Casimir bounds for spins 3/2 on a ring of 4 diamonds

All 12 sites have spin s = 3/2. H = Σ J Sᵢ·Sⱼ over 20 bonds:
J = 3 on 2–3, 5–6, 8–9, 11–12
J = 2 on 1–2, 1–3, 1–11, 1–12, 2–4, 3–4, 4–5, 4–6, 5–7, 6–7, 7–8, 7–9, 8–10, 9–10, 10–11, 10–12
Bound E₀, the lowest of its 1.7×10⁷ energies, by splitting H into solvable pieces.

Bounds are rounded outwards (lower ones down, upper ones up). Gaps, the slack and its shares come from the printed numbers.

If H is a sum of pieces, E₀ is at least the sum of their lowest eigenvalues. S(A) sums the spins on the sites A, so S(A)² = Σ s(s+1) + 2Σ Sᵢ·Sⱼ. Two such spins of sizes a and b, coupled to c (written a ⊗ b → c), have S(A)·S(B) = [c(c+1) − a(a+1) − b(b+1)]/2. Images are under the 128 symmetries generated by (11 12), (5 6), (8 9), (2 3), (2 11)(3 12)(4 10)(5 8)(6 9) and (1 4)(5 11)(6 12)(7 10).

Minimizing each bond, E₀ ≥ −16×2×(3/2)×(3/2 + 1) − 4×3×(3/2)×(3/2 + 1) = −165. That would need S₁·S(2,3,11,12) = −4×3.75 = −15, below its minimum −10.5.

A star is a site with some of its neighbours. A linear program shares the couplings among stars:
  0.5 S₁·S(2,3,11,12) ≥ −0.5×(3/2)×(6 + 1) = −5.25; likewise S₄·S(2,3,5,6), S₇·S(5,6,8,9) and S₁₀·S(8,9,11,12)
  1.5 S₂·S(1,3,4) ≥ −1.5×(3/2)×(9/2 + 1) = −12.375 [8 images]
Pairs in several pieces get their full J: 1.5 + 0.5 = 2 on 1–2; 2×1.5 = 3 on 2–3 (and pairs equivalent by symmetry). So E₀ ≥ −4×5.25 − 8×12.375 = −120. No weights do better: ⟨Sᵢ·Sⱼ⟩ = −2.625 on 1–2, 1–3, 1–11, 1–12, 2–4, 3–4, 4–5, 4–6, 5–7, 6–7, 7–8, 7–9, 8–10, 9–10, 10–11, 10–12; −3 on 2–3, 5–6, 8–9, 11–12 obeys all such inequalities at this energy. But it makes S(1,2,3)² = 11.25 + 2×(−2×2.625 − 3) = −5.25, below its minimum 0.75.

Adding triangles:
  0.5 S₁·S(2,3,11,12) ≥ −0.5×(3/2)×(6 + 1) = −5.25; likewise S₄·S(2,3,5,6), S₇·S(5,6,8,9) and S₁₀·S(8,9,11,12)
  0.75 S(1,2,3)² ≥ 0.75×(1/2)×(3/2) = 0.5625 [8 images]
Pairs in several pieces get their full J: 1.5 + 0.5 = 2 on 1–2; 2×1.5 = 3 on 2–3 (and pairs equivalent by symmetry). Subtract the squares' s(s+1) terms, 18×3.75 = 67.5. So E₀ ≥ −4×5.25 + 8×0.5625 − 67.5 = −84. Bicliques such as S(1,4)·S(2,3) gain nothing.

S(A)², S(B)² and S(A)·S(B) commute, so mixed pieces are solvable too, bonded or not:
  2 S(1,4)·S(2,3) + 1.5 S(2,3)² is least at 3 ⊗ 2 → 1: 2×(−8) + 1.5×6 = −7 [4 images]
Subtract the squares' s(s+1) terms, 12×3.75 = 45. So E₀ ≥ −4×7 − 45 = −73.

Any state's mean energy bounds E₀ from above. A collinear state with 2, 3, 5, 6, 8, 9, 11, 12 down frustrates 2–3, 5–6, 8–9, 11–12 and gives −16×4.5 + 4×6.75 = −45. In a coupled state Sᵢ acts as gᵢS(A) (projection theorem), with g = 1 at first. Joining A to B adds the energy K times the product S(A)·S(B), where K = Σ J gᵢgⱼ over the bonds between them:
  Align S(1,4) to 3: g = 1/2.
  Align S(7,10) to 3: g = 1/2.
  S₈ with S₉, 3/2 ⊗ 3/2 → 2: product (6 − 3.75 − 3.75)/2 = −0.75, K = 3, energy −2.25; g scales by 1/2 and 1/2.
  S₂ with S₃, 3/2 ⊗ 3/2 → 2: product (6 − 3.75 − 3.75)/2 = −0.75, K = 3, energy −2.25; g scales by 1/2 and 1/2.
  S₅ with S₆, 3/2 ⊗ 3/2 → 1: product (2 − 3.75 − 3.75)/2 = −2.75, K = 3, energy −8.25; g scales by 1/2 and 1/2.
  S₁₁ with S₁₂, 3/2 ⊗ 3/2 → 1: product (2 − 3.75 − 3.75)/2 = −2.75, K = 3, energy −8.25; g scales by 1/2 and 1/2.
  S(1,4) with S(2,3), 3 ⊗ 2 → 1: product (2 − 12 − 6)/2 = −8, K = 4×2×(1/2)×(1/2) = 2, energy −16; g scales by (12 − 8)/2 = 2 and −1.
  S(7,10) with S(8,9), 3 ⊗ 2 → 1: product (2 − 12 − 6)/2 = −8, K = 4×2×(1/2)×(1/2) = 2, energy −16; g scales by (12 − 8)/2 = 2 and −1.
  S(1,2,3,4) with S(7,8,9,10), 1 ⊗ 1 → 2: product (6 − 2 − 2)/2 = 1, K = 0, energy 0; g scales by 1/2 and 1/2.
  S(5,6) with S(11,12), 1 ⊗ 1 → 2: product (6 − 2 − 2)/2 = 1, K = 0, energy 0; g scales by 1/2 and 1/2.
  S(1,2,3,4,7,8,9,10) with S(5,6,11,12), 2 ⊗ 2 → 0: product (0 − 6 − 6)/2 = −6, K = 8×2×(1/4)×(1/2) = 2, energy −12.
So E₀ ≤ −2×2.25 − 2×8.25 − 2×16 − 12 = −65, with S = 0.

method | certified E₀ | relative gap to −67.254
20 bonds | ≥ −165.000 | 145%
+ 76 stars | ≥ −120.000 | 78%
+ 8 triangles | ≥ −84.000 | 25%
+ 4 bicliques | ≥ −84.000 | 25%
4 pieces as above | ≥ −73.000 | 8.5%
SDP, ⟨O†O⟩ ≥ 0 for O linear in the spins (7 moments, <0.1 s) | ≥ −85.001 | 26%
SDP, O quadratic (109 moments, 0.1 s) | ≥ −68.990 | 2.6%
collinear | ≤ −45.000 | 33%
coupled | ≤ −65.000 | 3.4%
matrix-product state (80 multiplets kept, S = 2, 3 s) | ≤ −67.254 | 0

Uncertified ⟨Sᵢ·Sⱼ⟩, averaged over images, in the matrix-product state (coupled state in brackets): −1.82 (−1.38) on 1–2, −0.75 (−1.75) on 2–3. The last split's slack, −67.254 + 73 = 5.746, divides among its pieces by how far their means in that state (from unrounded correlations) exceed their minima:
piece | mean | minimum | share with images
2 S(1,4)·S(2,3) + 1.5 S(2,3)² | −5.564 | −7 | 100%